Hydrogen in a spherical cavity with a Robin wall: Temple and Lehmann bounds

In atomic units, H = −½∇² − 1/r acts in the 3D continuum region r < 4, with ∂ψ/∂r = 0.25ψ at r = 4. Enclose E, the lowest level with ℓ = 0. Levels are counted within that sector.

Bounds, including intermediate ones, are rounded outwards (lower ones down, upper ones up). Gaps and percentages come from the printed numbers.

If E < ρ ≤ E₂, the second level, then (H − E)(H − ρ) ≥ 0. That gives Temple's E ≥ ⟨H⟩ − variance/(ρ − ⟨H⟩) whenever ⟨H⟩ < ρ. A polynomial with one node whose local energy Hψ/ψ is proved to exceed −0.238 shows that E₂ does too. Rounding down, take ρ = −0.24.

Put r = 4x and write the radial function as f(x). On 0 < x < 1,
  Hf = [−x f″ − 2f′ − 8f]/(32x).
The measure is x² dx, and f needs f′(1) = f(1). The first three basis functions are
  f₁ = 1 + x²,  Hf₁ = −(1/4)/x − 3/16 − (1/4)x
  f₂ = x,  Hf₂ = −(1/16)/x − 1/4
  f₃ = 2x² − x³,  Hf₃ = −3/8 − (1/8)x + (1/4)x²
i, j | ⟨fᵢ, fⱼ⟩ | ⟨fᵢ, Hfⱼ⟩ | ⟨Hfᵢ, Hfⱼ⟩
1, 1 | 92/105 | −47/120 | 763/3840
1, 2 | 5/12 | −173/960 | 137/1536
2, 2 | 1/5 | −1/12 | 31/768
1, 3 | 331/840 | −559/3360 | 207/2560
2, 3 | 4/21 | −37/480 | 71/1920
3, 3 | 23/126 | −239/3360 | 463/13440

Alone, f₁ has ⟨H⟩ = −329/736 ≈ −0.4470 and variance 0.02696. Subtracting 0.02696/0.207 ≈ 0.1302 gives E ≥ −0.578.
The 2×2 secular equation 10496ε² + 7584ε + 1057 = 0 has roots −0.53396 and −0.18859 (rounded up), so E ≤ −0.53396. Lehmann's vector, which maximizes the Temple bound, is near
  f = f₂ = x,
  Hf = −(1/16)/x − 1/4,
with ⟨H⟩ = −5/12 ≈ −0.4167 and variance 0.02821. Subtracting 0.02821/0.1767 ≈ 0.1596 gives E ≥ −0.577.
The 3×3 secular equation 137216ε³ − 21504ε² − 84224ε − 16737 = 0 has roots −0.55388, −0.23330 and 0.94391 (rounded up), so E ≤ −0.55388. Lehmann's vector is near
  f = 2f₁ − 9f₂ + 3f₃ = 2 − 9x + 8x² − 3x³,
  Hf = (1/16)/x + 3/4 − (7/8)x + (3/4)x²,
with ⟨H⟩ = −1019/2656 ≈ −0.3837 and variance 0.02595. Subtracting 0.02595/0.1437 ≈ 0.1806 gives E ≥ −0.565.

More polynomials close the gap, which is given relative to Δ = E₂ − E ≈ 0.322:
functions | Ritz upper | Temple with Ritz's vector | Lehmann lower | gap/Δ | seconds
1 | −0.44 | −0.58 | −0.58 | 0.43 | 0.001
2 | −0.533 | −0.746 | −0.575 | 0.13 | 0.002
3 | −0.5538 | −0.6637 | −0.5637 | 0.031 | 0.003
4 | −0.5587 | −0.5726 | −0.5632 | 0.014 | 0.003
6 | −0.559059 | −0.559110 | −0.559087 | 8.7e-5 | 0.006
8 | −0.559059871 | −0.559059911 | −0.559059889 | 5.6e-8 | 0.01

At ρ = −0.24, raising the lower bound from −0.5637 to −0.559059889 closes 47% of the 3-function gap.

Local-energy bounds on the lowest level at four values of ℓ:
ℓ | lower | upper
0 | −0.55906 | −0.55905
1 | −0.32043 | −0.32042
2 | −0.10757 | −0.10756
3 | 0.17239 | 0.17240
So E lies below every level of ℓ = 1, 2 and 3.